Effective mass along ∇x from the ground state's density, in an orthorhombic lattice with space group Pnma

In the infinite continuum, H = −∇² + (∇²√ρ)/√ρ has ground state √ρ, where

ρ = 1 − 0.25 C₁ − 0.25 C₂ − 0.5 C₃
C₁ = cos x cos z
C₂ = sin y sin z
C₃ = sin 2x sin z

The coordinates are the phases of the reciprocal basis vectors, in which ∇² = ∂x² + 1.5∂y² + 0.5∂z². For small k along ∇x the lowest band is φ|k|². Bound φ = m/m*, which is also a mean-field condensate's superfluid fraction at this density.

Bounds are rounded outwards (lower ones down, upper ones up). Percentages come from the printed numbers.

For periodic u, the state √ρ exp(iκ(x + u)) has energy κ²J, where J = ⟨ρ|∇(x + u)|²⟩ is a mean over the cell. The best u is exact to order κ², so φ = min J. Subdividing the cell proves 0.22 ≤ ρ ≤ 1.78, so φ ≥ 0.22. By Cauchy–Schwarz, any conserved current also gives a lower bound. A uniform one gives φ ≥ 1/⟨1/ρ⟩ ≥ 0.88, and straight streamlines (Leggett) the mean of each line's harmonic mean, φ ≥ 0.91. At fixed x, ρ averages to 1, so no u(x) improves on φ ≤ 1.

Any u has a residual r = ∇·ρ∇(x + u), and correcting it would lower J by exactly ⟨r (−∇·ρ∇)⁻¹ r⟩. Replacing ρ there by its extremes puts the minimum between J − R/0.22 and J − R/1.78, where R = ⟨r (−∇²)⁻¹ r⟩. These eleven waves are needed, with −∇²f = tf:

wave | t | mean square
f₁ = sin x cos z | 1.5 | 1/4
f₂ = cos 2x sin z | 4.5 | 1/4
f₃ = cos x sin 2z | 3 | 1/4
f₄ = sin 2x | 4 | 1/2
f₅ = sin x sin y sin 2z | 4.5 | 1/8
f₆ = cos 2x sin y | 5.5 | 1/4
f₇ = sin 2x cos 2z | 6 | 1/4
f₈ = cos 2x sin y cos 2z | 7.5 | 1/8
f₉ = cos 3x sin 2z | 11 | 1/4
f₁₀ = sin 4x | 16 | 1/2
f₁₁ = sin 4x cos 2z | 18 | 1/4

∇x·∇C₁ = −f₁, ∇x·∇C₂ = 0 and ∇x·∇C₃ = 2 f₂. So u = 0 has r = 0.25 f₁ − f₂ and R = 0.25²×(1/4)/1.5 + 1²×(1/4)/4.5 ≈ 0.06597, giving 0.700 ≤ φ ≤ 0.963, which gains nothing from below. Next vary u in f₁ and f₂.

−∇·(C₁∇f₁) = (1/2) f₄ + (3/4) f₇
−∇·(C₂∇f₁) = f₅
−∇·(C₃∇f₁) = −f₉
−∇·(C₁∇f₂) = (3/4) f₃ + (7/4) f₉
−∇·(C₂∇f₂) = 2 f₆ − (5/2) f₈
−∇·(C₃∇f₂) = 2 f₁₀ − (9/4) f₁₁

With coefficients c₁ and c₂, J = 1 − 0.125 c₁ + 0.5 c₂ + 0.375 c₁² + 1.125 c₂². Near its minimum, u = 0.17 f₁ − 0.22 f₂ has J ≈ 0.9340 and
r = −0.005 f₁ − 0.01 f₂ − 0.04125 f₃ + 0.02125 f₄ + 0.0425 f₅ − 0.11 f₆ + 0.031875 f₇ + 0.1375 f₈ − 0.18125 f₉ − 0.22 f₁₀ + 0.2475 f₁₁.
Then R ≈ 0.00428 (its largest parts being 35% from f₁₀, 20% from f₁₁ and 17% from f₉), so 0.914 ≤ φ ≤ 0.932. The best u has the symmetry of ∇x·∇ρ, and all such waves up to a cutoff give:

symmetrized waves in u | J ≤ | φ ≥ | φ ≤ | width/(1 − φ) | time
10 with t ≤ 4.5 | 0.934 | 0.915 | 0.932 | 24% | 0.9 ms
23 with t ≤ 9.5 | 0.933 | 0.917 | 0.931 | 20% | 0.9 ms
52 with t ≤ 17 | 0.9303 | 0.9247 | 0.9297 | 7.0% | 1 ms
120 with t ≤ 30 | 0.92896 | 0.92808 | 0.92885 | 1.1% | 3 ms
264 with t ≤ 53.5 | 0.928718 | 0.928628 | 0.928707 | 0.11% | 6 ms
529 with t ≤ 86.5 | 0.9286911 | 0.9286819 | 0.9286900 | 0.011% | 18 ms

So 1.0767855 ≤ m*/m ≤ 1.0767950. Second order in ρ − 1 gives 1 − 0.06597, which is provably too high, by about 7.5% of 1 − φ. Along ∇y, φ lies in [0.9877, 0.9878], so that direction is lighter. Along ∇z, φ lies in [0.9828, 0.9829], so that direction is lighter.

Changing the modulation gives:

ρ | second order | certified φ
1 − 0.125 C₁ − 0.125 C₂ − 0.25 C₃ | 0.9835 | [0.9832, 0.9833]
1 − 0.25 C₂ − 0.5 C₃ | 0.9444 | [0.9404, 0.9405]
1 − 0.25 C₁ − 0.5 C₃ | 0.9340 | [0.9301, 0.9302]
1 − 0.25 C₁ − 0.25 C₂ | 0.9896 | [0.9894, 0.9895]